Two equal rooms joined by two doors

The hard box 0 < x < 18, 0 < y < 11 has a thin hard wall at x = 9, open for 0 < y < 3 and 6 < y < 9. Bound the lowest levels of the continuum −∇².

Bounds, including those on the lowest level's shift, are rounded outwards (lower ones down, upper ones up). Gaps and the shift come from the printed numbers.

Without the wall, the first levels are 445π²/39204 = 0.1120 and 202π²/9801 = 0.20341. With the doors shut, the first is 202π²/9801 = 0.20341. At energy E, the mode sin qy with q = mπ/11 has κ = √(q² − E), and with unit value at the wall and zero at both ends, its slope drops there by D = 2κ coth 9κ.

Weinstein's method lowers the levels by relaxing ψ = 0 on the wall to the single condition ∫gψ dy = 0. Take g = 6 on (3, 3.25), 4 on (3.25, 5.75), 12 on (5.75, 6), 9 on (9, 9.25) and 1 on (9.25, 11), so that G = ∫g sin qy dy = [6 cos(3q) − 2 cos(13q/4) + 8 cos(23q/4) − 12 cos(6q) + 9 cos(9q) − 8 cos(37q/4) − cos(11q)]/q. At E = 0.185:

m | κ | D | G | G²/D ≤
1 | 0.32161i | −2.550 | 15.1185 | −89.63
2 | 0.375856 | 0.7534 | 3.009 | 12.02
3 | 0.7410 | 1.482 | −4.209 | 11.96
4 | 1.0583 | 2.117 | −8.810 | 36.67
5 | 1.3617 | 2.723 | 4.162 | 6.37
6 | 1.6587 | 3.317 | −0.090 | 0.01
7 | 1.9524 | 3.905 | −1.531 | 0.61
8 | 2.244 | 4.488 | 3.904 | 3.40
9 | 2.534 | 5.068 | 1.592 | 0.51
10 | 2.8234 | 5.647 | −0.690 | 0.09

The later terms add at most 15.17, for a total of at most −2.82. A negative total means that the constraint removes the one level below E, so λ₁ ≥ 0.185. From above, let ψ solve −∇²ψ = Eψ in each room. Across the doors it is piecewise linear, with 0 at the ends and 3 at 1.5, 3 at 2.5, 5 at 6.5, 6 at 7.5 and 4 at 8.5. Its transform is F = [2 sin(3q/2) + 6 sin(5q/2) − 6 sin(3q) − 10 sin(6q) + 9 sin(13q/2) + 3 sin(15q/2) + 6 sin(17q/2) − 8 sin(9q)]/q². At E = 0.189:

m | κ | D | F | F²D ≤
1 | 0.32777i | −3.378 | 13.370 | −603.8
2 | 0.3705 | 0.7429 | −5.908 | 26.0
3 | 0.7383 | 1.477 | 6.104 | 55.1
4 | 1.0564 | 2.113 | 11.312 | 270.4
5 | 1.360 | 2.720 | −4.538 | 56.1
6 | 1.6575 | 3.315 | 1.287 | 5.5
7 | 1.9514 | 3.903 | 1.906 | 14.2
8 | 2.243 | 4.486 | −3.255 | 47.6
9 | 2.5334 | 5.067 | −1.121 | 6.4
10 | 2.8227 | 5.645 | −0.208 | 0.3

The later terms add at most 89.6, for a total of at most −32.6. This has the sign of ∫|∇ψ|² − Eψ², so λ₁ ≤ 0.189. With several functions of each kind the sums become matrices, whose negative eigenvalues count the levels. The first row below starts afresh, with a constant g on each piece of wall and a single hat function in each door, and later rows subdivide these, most finely near the wall's tips. Levels that the first row already fixes to within 0.05% are left out.

functions g, ψ | λ₁ | λ₃ | λ₅ | λ₁'s gap/shift | time
2, 2 | 0.181 to 0.192 | 0.384 to 0.427 | 0.485 to 0.519 | 66% | 0.1 s
10, 8 | 0.1861 to 0.1876 | 0.4154 to 0.4186 | 0.4977 to 0.5028 | 9.0% | 0.2 s
19, 18 | 0.18663 to 0.18700 | 0.4165 to 0.4174 | 0.4993 to 0.5007 | 2.2% | 0.2 s
38, 38 | 0.186785 to 0.186817 | 0.4169 to 0.4170 | 0.4999 to 0.5001 | 0.19% | 0.4 s

The shift of λ₁ from the shut room is 0.01659 to 0.01663, and the table divides by the first. This shift is also the splitting from the lowest odd state, since that ignores the doors.